The transverse-field Ising model on an 11-site fragment of the face-centred cubic lattice, at Γ = 3

With Pauli matrices on 11 sites, H = C − Γ Σ Xᵢ and C = Σ J ZᵢZⱼ over 20 bonds:
J = −1 on 1–2, 1–3, 1–4, 1–5, 2–4, 2–6, 2–8, 3–5, 3–7, 3–9, 4–6, 4–10, 5–7, 5–11, 6–8, 6–10, 7–9, 7–11, 8–10, 9–11
Bound the lowest energy E₀.

Bounds are rounded outwards (lower ones down, upper ones up), and the values g(b) are rounded down before they are summed. Errors come from the printed bounds.

C is least, −20, in 2 configurations, such as all up. So −20 − 11×3 = −53 ≤ E₀ ≤ −33, the energy with every X = 1. Give each site half of its bonds' energy, of size at most ½Σ|J|. Xᵢ anticommutes with that, so E₀ ≥ −4×√(3² + 1.5²) − 7×√(3² + 2²) ≥ −38.656.

No off-diagonal element is positive, so E₀ ≥ min Hψ/ψ over configurations, for any ψ > 0 (Barta). Take ψ = r^(C/2) with r = 0.833. If flipping site i raises C by 2bᵢ, then Hψ/ψ = Σ g(bᵢ) with g(b) = −b/2 − 3×0.833ᵇ, which is at least −3.445 at b = 4, −3.235 at 3, −3.082 at 2, −2.999 at 1, −3 at 0, −3.102 at −1, −3.324 at −2, −3.691 at −3, −4.231 at −4. The worst configuration at each value of C:
C | configurations | down spins of the worst | Hψ/ψ
−20 | 2 | {} | 7g(4) + 4g(3) ≥ −37.055
−16 | 4 | {2,4,6,8,10} | 4g(4) + 4g(3) + 2g(2) + g(0) ≥ −35.884
−14 | 8 | {8} | 5g(4) + 2g(3) + 2g(2) + g(1) + g(−3) ≥ −36.549
−12 | 30 | {6} | 4g(4) + 2g(3) + 2g(2) + 2g(1) + g(−4) ≥ −36.643
−10 | 40 | {6,8} | 4g(4) + 2g(3) + g(2) + g(0) + 2g(−1) + g(−2) ≥ −35.86
−8 | 64 | {8,9} | 3g(4) + 4g(2) + 2g(1) + 2g(−3) ≥ −36.043
−6 | 112 | {4,8} | 3g(4) + 2g(3) + g(2) + 2g(0) + g(−1) + g(−3) + g(−4) ≥ −36.911
−4 | 190 | {1,6} | g(4) + 2g(3) + 2g(2) + 2g(1) + 2g(0) + 2g(−4) ≥ −36.539
−2 | 304 | {1,4,6,8} | g(4) + 2g(3) + 2g(2) + 2g(0) + g(−1) + g(−2) + g(−3) + g(−4) ≥ −36.427
0 | 372 | {4,8,9} | g(4) + 3g(2) + g(1) + 2g(0) + g(−1) + 2g(−3) + g(−4) ≥ −36.405
2 | 392 | {3,4,8} | g(3) + 2g(2) + g(1) + 3g(0) + g(−1) + g(−3) + 2g(−4) ≥ −36.653
4 | 290 | {1,6,7} | 4g(1) + 4g(0) + 3g(−4) ≥ −36.689
6 | 168 | {1,4,6,7,8} | 2g(1) + 4g(0) + g(−1) + g(−2) + g(−3) + 2g(−4) ≥ −36.577
8 | 72 | {4,5,8,9} | 5g(0) + 2g(−1) + 2g(−3) + 2g(−4) ≥ −37.048
So Barta's bound is E₀ ≥ −37.055.

The eigenvector certifies −35.37263 ≤ E₀ ≤ −35.37262. It has mean X ≈ 0.89, and weight ≈ 0.046 on the 2 minima of C. Optimized Barta and Rayleigh bounds, with sizes counted after symmetry, and errors from that upper end relative to the 2.37262 that it gains below −33:
  log ψ ∝ C (1 parameter): −37.047 (71%) and −35.306 (2.8%)
  a weight per bond (6 parameters): −36.924 (65%) and −35.307 (2.8%)
  + ZᵢZⱼ at distance 2 (10 parameters, 0.1 s): −35.990 (26%) and −35.3656 (0.30%)
  + all ZᵢZⱼ (15 parameters): −35.818 (19%) and −35.3692 (0.14%)
  + any function of each bᵢ (22 parameters, 0.1 s): −35.477 (4.4%) and −35.37223 (0.016%)
Minimizing ⟨H⟩ subject only to ⟨O†O⟩ ≥ 0 needs no enumeration. It gives −35.581 (8.8%; 49 moments) with O spanned by 1 and single Paulis, −35.581 (8.8%; 117 moments) with bond ZZ too and −35.3779 (0.22%; 714 moments, 0.8 s) with all bond strings.

The two simple lower bounds at other fields, each retuned:
Γ | anticommutation ≥ | r | Barta ≥ | E₀ ≤
0.25 | −20.20 | 0.43 | −20.14 | −20.09
1 | −22.87 | 0.626 | −22.06 | −21.55
10 | −111.84 | 0.9493 | −111.08 | −110.54